Lower bounds from smaller clusters, for charges (+3, +1, −1, −1, −2) of masses (10, 5, 1.5, 1.5, 1)

Five point charges move in continuous three-dimensional space, with H = Σ pᵢ²/2mᵢ + Σᵢ<ⱼ qᵢqⱼ/rᵢⱼ and ħ = 1. Particles 1 to 5 have charges +3, +1, −1, −1, −2 and masses 10, 5, 1.5, 1.5, 1. E is the bottom of the spectrum, at zero total momentum, with identical particles symmetric in space. Labels such as 13 name groups of particles. Bound E by splitting H.

Bounds are rounded outwards (lower ones down, upper ones up). Gaps, and percentages of them, come from the printed numbers.

If H is split into pieces, E is at least the sum of their ground energies. An attraction −g/r with kinetic energy νk²/2, where the momentum k is conjugate to the separation, has the ground energy −g²/(2ν). An isolated pair has ν = 1/mᵢ + 1/mⱼ:
attracting pairs | g | ν | energy alone
13, 14 | 3 | 23/30 | −5.870
15 | 6 | 1.1 | −16.36
23, 24 | 1 | 13/15 | −15/26
25 | 2 | 1.2 | −5/3

Drop the repulsions (12, 34, 35, 45) and divide each particle's kinetic energy equally among its attractions. Rounded down, the pairs get ν₁₃ = ν₁₄ = 11/30; ν₁₅ = 8/15; ν₂₃ = ν₂₄ = 0.4; ν₂₅ = 17/30, so E ≥ −½[2 × 9/(11/30) + 36/(8/15) + 2 × 1/0.4 + 4/(17/30)] ≥ −64.325. Better, particle 1 gives all to 15; 2 gives all to 25; 3 gives 0.75 to 13 and 0.25 to 23; 4 gives 0.75 to 14 and 0.25 to 24; 5 gives 0.87 to 15 and 0.13 to 25. Then ν₁₃ = ν₁₄ = 0.5; ν₁₅ = 0.97; ν₂₃ = ν₂₄ = 1/6; ν₂₅ = 0.33, and E ≥ −½[2 × 9/0.5 + 36/0.97 + 2 × 1/(1/6) + 4/0.33] ≥ −48.618.

At zero total momentum p₁ can be eliminated, and any combination Σcₙpₙ with cⱼ − cᵢ = 1 (and c₁ = 0) is conjugate to the separation of i and j. A semidefinite program picks
k₁₃ = 0.16p₂ + p₃ + 0.08p₄ + 0.05p₅, ν₁₃ = 0.654
k₁₄ = 0.16p₂ + 0.08p₃ + p₄ + 0.05p₅, ν₁₄ = 0.654
k₁₅ = 0.19p₂ + 0.09p₃ + 0.09p₄ + p₅, ν₁₅ = 1.004
k₂₃ = −0.4p₂ + 0.6p₃ − 0.06p₄ − 0.04p₅, ν₂₃ = 0.258
k₂₄ = −0.4p₂ − 0.06p₃ + 0.6p₄ − 0.04p₅, ν₂₄ = 0.258
k₂₅ = −0.56p₂ − 0.1p₃ − 0.1p₄ + 0.44p₅, ν₂₅ = 0.455
To three decimals, Σνk² is 0.295p₂² + 0.765p₃² + 0.765p₄² + 1.096p₅² + 0.2p₂·p₃ + 0.2p₂·p₄ + 0.195p₂·p₅ + 0.197p₃·p₄ + 0.2p₃·p₅ + 0.2p₄·p₅, and twice the kinetic energy is 0.3p₂² + 0.767p₃² + 0.767p₄² + 1.1p₅² + 0.2p₂·p₃ + 0.2p₂·p₄ + 0.2p₂·p₅ + 0.2p₃·p₄ + 0.2p₃·p₅ + 0.2p₄·p₅. Unrounded, the latter minus the former is positive semidefinite. So E ≥ −½[2 × 9/0.654 + 36/1.004 + 2 × 1/0.258 + 4/0.455] ≥ −39.962.

A triple can also keep part of a repulsion. Each takes a positive part of the kinetic form, which fixes its three ν (rounded here, with their shares of the isolated values; the rest of each is spent in triples that lack that pair). Its energy is at least inf (hφ)/φ for its Hamiltonian h and any φ > 0 (Barta). Here log φ is a polynomial of 255 terms in compactified distances, and Bernstein expansions verify the infimum. With optimized shares:
134: potential −0.54/r₁₃ − 0.54/r₁₄ + 0.58/r₃₄, with ν₁₃ = 0.1600 (21%), ν₁₄ = 0.1600 (21%), ν₃₄ = 0.1414 (11%). Its pair 13 alone would have −0.9113, and the triple is above −0.9275.
135 (and likewise 145): potential −2.1/r₁₃ − 1.95/r₁₅ + 2/r₃₅, with ν₁₃ = 0.4367 (57%), ν₁₅ = 0.3448 (31%), ν₃₅ = 0.5372 (32%). Its pair 15 alone would have −5.514, and the triple is above −5.6841.
234: potential −0.4/r₂₃ − 0.4/r₂₄ + 0.42/r₃₄, with ν₂₃ = 0.1873 (22%), ν₂₄ = 0.1873 (22%), ν₃₄ = 0.0152 (1.1%). Its pair 23 alone would have −0.4271, and the triple is above −0.4670.
123 (and likewise 124): potential −0.36/r₁₃ − 0.6/r₂₃ + 0.465/r₁₂, with ν₁₃ = 0.1515 (20%), ν₂₃ = 0.2971 (34%), ν₁₂ = 0.0271 (9.0%). Its pair 23 alone would have −0.6059, and the triple is above −0.6114.
125: potential −2.1/r₁₅ − 2/r₂₅ + 2.07/r₁₂, with ν₁₅ = 0.4102 (37%), ν₂₅ = 0.5821 (49%), ν₁₂ = 0.0364 (12%). Its pair 15 alone would have −5.375, and the triple is above −5.3936.
No attraction goes to 235 or 245. So E ≥ −0.9275 − 2 × 5.6841 − 0.4670 − 2 × 0.6114 − 5.3936 ≥ −19.380.

From above, 300 correlated Gaussians give E ≤ −18.233, in ball arithmetic. Relative to that energy:
pieces | E ≥ | gap | seconds
pairs, equal shares | −64.325 | 253% | –
pairs, tuned shares | −48.618 | 167% | –
pairs, mixed momenta | −39.962 | 119% | 0.04
triples | −19.380 | 6.3% | 110
Thus −19.380 ≤ E ≤ −18.233, from the row for triples. Triples close 95% of the gap that pairs leave.

The rest is uncertified. The triples' own trial energies add up to −19.259, so up to about 11% of their gap comes from bounding them, and the rest from the splitting. With the repulsions dropped, the best triples would give about −38.7. In the Gaussian state the repulsion is 2.79 (12), 0.943 (34) and 5.84 (35, 45), or 44% of the pairs' gap of 21.729. Each triple's mean in that state exceeds its bound. The last column is the loss, relative to |E|, of the best splitting without that triple and its copies.
triple | mean | excess, over all copies | loss without it
134 | −0.8013 | 0.1262 | 2.1%
135 (×2) | −5.4736 | 0.4210 | 40%
234 | −0.2483 | 0.2187 | 1.6%
123 (×2) | −0.4887 | 0.2454 | 6.4%
125 | −5.2589 | 0.1347 | 23%

The relaxations' optimal ⟨1/r⟩, beside the Gaussian state's:
pairs | coupling | pairs' optimum | triples' optimum | Gaussians
12 | +3 | dropped | 1.0 | 0.930
13, 14 | −3 | 4.59 | 2.1 | 1.80
15 | −6 | 5.98 | 4.9 | 5.20
23, 24 | −1 | 3.88 | 1.5 | 1.07
25 | −2 | 4.40 | 1.3 | 0.944
34 | +1 | dropped | 0.79 | 0.943
35, 45 | +2 | dropped | 1.4 | 1.46